A moment bootstrap for the Hubbard model with correlated hopping on the square lattice at n = 1/2

Spin-½ electrons move on an infinite two-dimensional lattice. The bond vectors, in the lattice basis, are (1,0), (0,1). Each site has four bonds.

  H = Σ_bonds [−t T_ij + κ(X_ij + X_ji)] + Σ_sites U d_i,

with T_ij = Σ_σ (c†_iσ c_jσ + h.c.), n_i = n_i↑ + n_i↓, d_i = n_i↑ n_i↓ and X_ij = Σ_σ (c†_iσ c_jσ + h.c.) n_i,−σ. Here t = 1, κ = −0.5 and U = 12. There are n = 1/2 electrons per site, and e is the ground-state energy per site. Which families of operators raise the lower bound on e most?

Bounds on e are rounded outwards (lower ones down, upper ones up), and a tiny safety margin can shift even round values. Gaps and percentages come from the rounded bounds.

For any operators O_a, the matrix ⟨O_a† O_b⟩ is positive semidefinite. The expectation values (moments) of a ground state averaged over the symmetries of H obey this. So the least energy of all symmetric moments that do, and that have the given density, is a lower bound, which a sum of squares certifies. Sites are named by position, so 10 is the site at (1,0). The equation of motion
  [c↑(11), H] = −[c↑(01) + c↑(10) + c↑(12) + c↑(21)] − 0.5 n↓(01) c↑(01) − 0.5 n↓(10) c↑(10) + 12 n↓(11) c↑(11) − 0.5 n↓(12) c↑(12) − 0.5 n↓(21) c↑(21) − 0.5 [c†↓(01) + c†↓(10) + c†↓(12) + c†↓(21)] c↓(11) c↑(11) − 0.25 n(11) [c↑(01) + c↑(10) + c↑(12) + c↑(21)] + 0.5(S(11)·σ [c(01) + c(10) + c(12) + c(21)])↑
suggests which O to try, with S_i the spin at i and σ the Pauli matrices.

Positive density matrices on single bonds, kept throughout, give e ≥ −2.0001. At that optimum the amplitudes g = ⟨c†_i↑ c_j↑⟩ around a site have Σg² = 4 × 0.250² ≈ 0.250, above Pauli's limit ⟨n↑⟩(1 − ⟨n↑⟩) = 0.250 × 0.750 ≈ 0.188. Operators are taken from windows: those of radius 0 to 3, counted in bonds, around the sites 00 01 10 hold 3, 10, 21 and 36 sites. Taking as O every c_i and c†_i in the largest window gives −1.6363. That optimum has Σg² = 4 × 0.1695² ≈ 0.115. The site is empty, spin up, spin down or doubly occupied with probabilities 0.533, 0.217, 0.217 and 0.033, for which Cauchy–Schwarz allows 0.217(√0.533 + √0.033)² ≈ 0.180. Adding b_iσ = (2n_i,−σ − 1)c_iσ gives −1.2758. With windows of radius 0, 1, 2 and 3 this bound is −2.0001, −1.3590, −1.2909 and −1.2758.

Upper bounds come from trial states. Uncorrelated sites, filled at random so as to minimize just the on-site terms, have energy 0. A Hartree–Fock state in a quadrupled cell (local spins up to 0.18, hardly any net spin) gives e ≤ −0.9619. Separate strips holding 7/8 of the bonds, in matrix-product states of bond dimension 120, give e ≤ −1.0647. A gap is the distance from a lower bound to −1.0647, relative to the energy 1.0647 gained over the uncorrelated sites.

Each round now tries every remaining family and keeps the best. One-site operators fill the window of radius 2, and the others that of radius 1, which has 12 bonds. Here a pair i, j is a bond; a triple i, j, k is any three connected sites; l is two bonds from i; ñ_i = n_i − 1. Adjoints and all spin components are included. The 4-site ρ is the density matrix of the sites 00 01 10 11. A ground state also has ⟨[H, O]⟩ = 0, which is tried for number-conserving O of low degree whose equation needs no new moments. Each entry is the rise of the rounded lower bound, in percent of the distance 0.2111 from −1.2758 to the upper bound, and 0 stands for anything under 0.05.
family | new moments at first | round 1 | round 2 | round 3 | round 4 | round 5
{n_i, n_i², S_i, c†_i c_j} | 132 | 0 | 0 | 0 | 0 | 0.1
{c_i c_i, c_i c_j} | 48 | 0 | 0 | 0 | 0 | 0
ñ_i c_j | 111 | 1.3 | 6.5 | kept | kept | kept
S_i c_j | 137 | 4.1 | kept | kept | kept | kept
c†_i c_j c_j | 111 | 0.3 | 2.4 | 0.2 | 0.2 | 0.2
S_i S_j | 30 | 0 | 0 | 0 | 0 | 0
S_i b_j | 137 | 1.9 | 1.0 | 0.4 | 0.8 | kept
ñ_i b_j | 111 | 0.4 | 0.2 | 0 | 0 | 0.2
c_i c_j c_k | 235 | 0 | 0 | 0 | 0 | 0
c_i c_l | 48 | 0 | 0 | 0 | 0 | 0
S_i c_l | 249 | 2.7 | 4.6 | 1.7 | kept | kept
4-site ρ | 162 | 0.1 | 0.1 | 0 | 0 | 0.1
⟨[H, O]⟩ = 0 | 0 | no equations | no equations | no equations | no equations | no equations
Once S_i c_j is in, the gain from ñ_i c_j grows from 1.3% to 6.5%. Once S_i c_j is in, the gain from c†_i c_j c_j grows from 0.3% to 2.4%. Most of what c†_i c_j c_j offered in round 2 is also supplied by ñ_i c_j.

In the ladder each row adds to those above it. The last columns are some uncertified means at one optimum. Sums and limits use their unrounded values.
added | moments | largest matrix | seconds for this solve alone | lower bound | gap | d_i | T_ij | X_ij | S_i·S_j | Σg² | its Cauchy–Schwarz limit
bonds only | 10 | 4 | <0.1 | −2.0001 | 88% | 0.000 | 1.000 | 0.000 | 0.000 | 0.250 | 0.125
c_i | 32 | 36 | <0.1 | −1.6363 | 54% | 0.033 | 0.678 | 0.339 | −0.325 | 0.115 | 0.180
b_i | 76 | 72 | 0.2 | −1.2758 | 20% | 0.011 | 0.633 | 0.073 | −0.161 | 0.100 | 0.161
S_i c_j | 213 | 96 | 0.5 | −1.2671 | 19% | 0.014 | 0.630 | 0.089 | −0.055 | 0.099 | 0.165
ñ_i c_j | 364 | 120 | 1 | −1.2534 | 18% | 0.015 | 0.628 | 0.088 | −0.055 | 0.099 | 0.166
S_i c_l | 778 | 154 | 4 | −1.2499 | 17% | 0.015 | 0.627 | 0.088 | −0.051 | 0.098 | 0.166
S_i b_j | 1152 | 178 | 8 | −1.2483 | 17% | 0.015 | 0.627 | 0.088 | −0.051 | 0.098 | 0.166
ñ_i b_j | 1427 | 202 | 11 | −1.2478 | 17% | 0.015 | 0.627 | 0.088 | −0.051 | 0.098 | 0.166
all the others at once | 2288 | 226 | 22 | −1.2471 | 17% | 0.016 | 0.629 | 0.089 | −0.051 | 0.099 | 0.167
A spin with four neighbours has Σ_j S_i·S_j ≥ −1.5. In the row 'c_i', a site holds a spin with probability 0.434, which allows −0.651, yet the sum is −1.301. The later rows respect this to 0.01.

From the bound −1.2478 after round 5, leaving out c_i costs 0.2036; b_i costs 0.0905; S_i c_j costs 0.0133; S_i c_l costs 0.0045; ñ_i c_j costs 0.0044; S_i b_j costs 0.0020; ñ_i b_j costs 0.0005.

The gap 0.1824 of the best bound splits among the terms of H by the difference of their uncertified means:
term | coefficient per site | mean in the bound | in the best trial state | part of the gap
d_i | 12 | 0.01574 | 0.01523 | −0.0061
T_ij | −2 | 0.62851 | 0.54272 | 0.1716
X_ij | −2 | 0.08944 | 0.08105 | 0.0168
These approximate parts add up to 0.1823.

Result: −1.2471 ≤ e ≤ −1.0647, a gap of 17%. The best mean-field energy found, −0.9619, is too high by 0.1028 to 0.2852.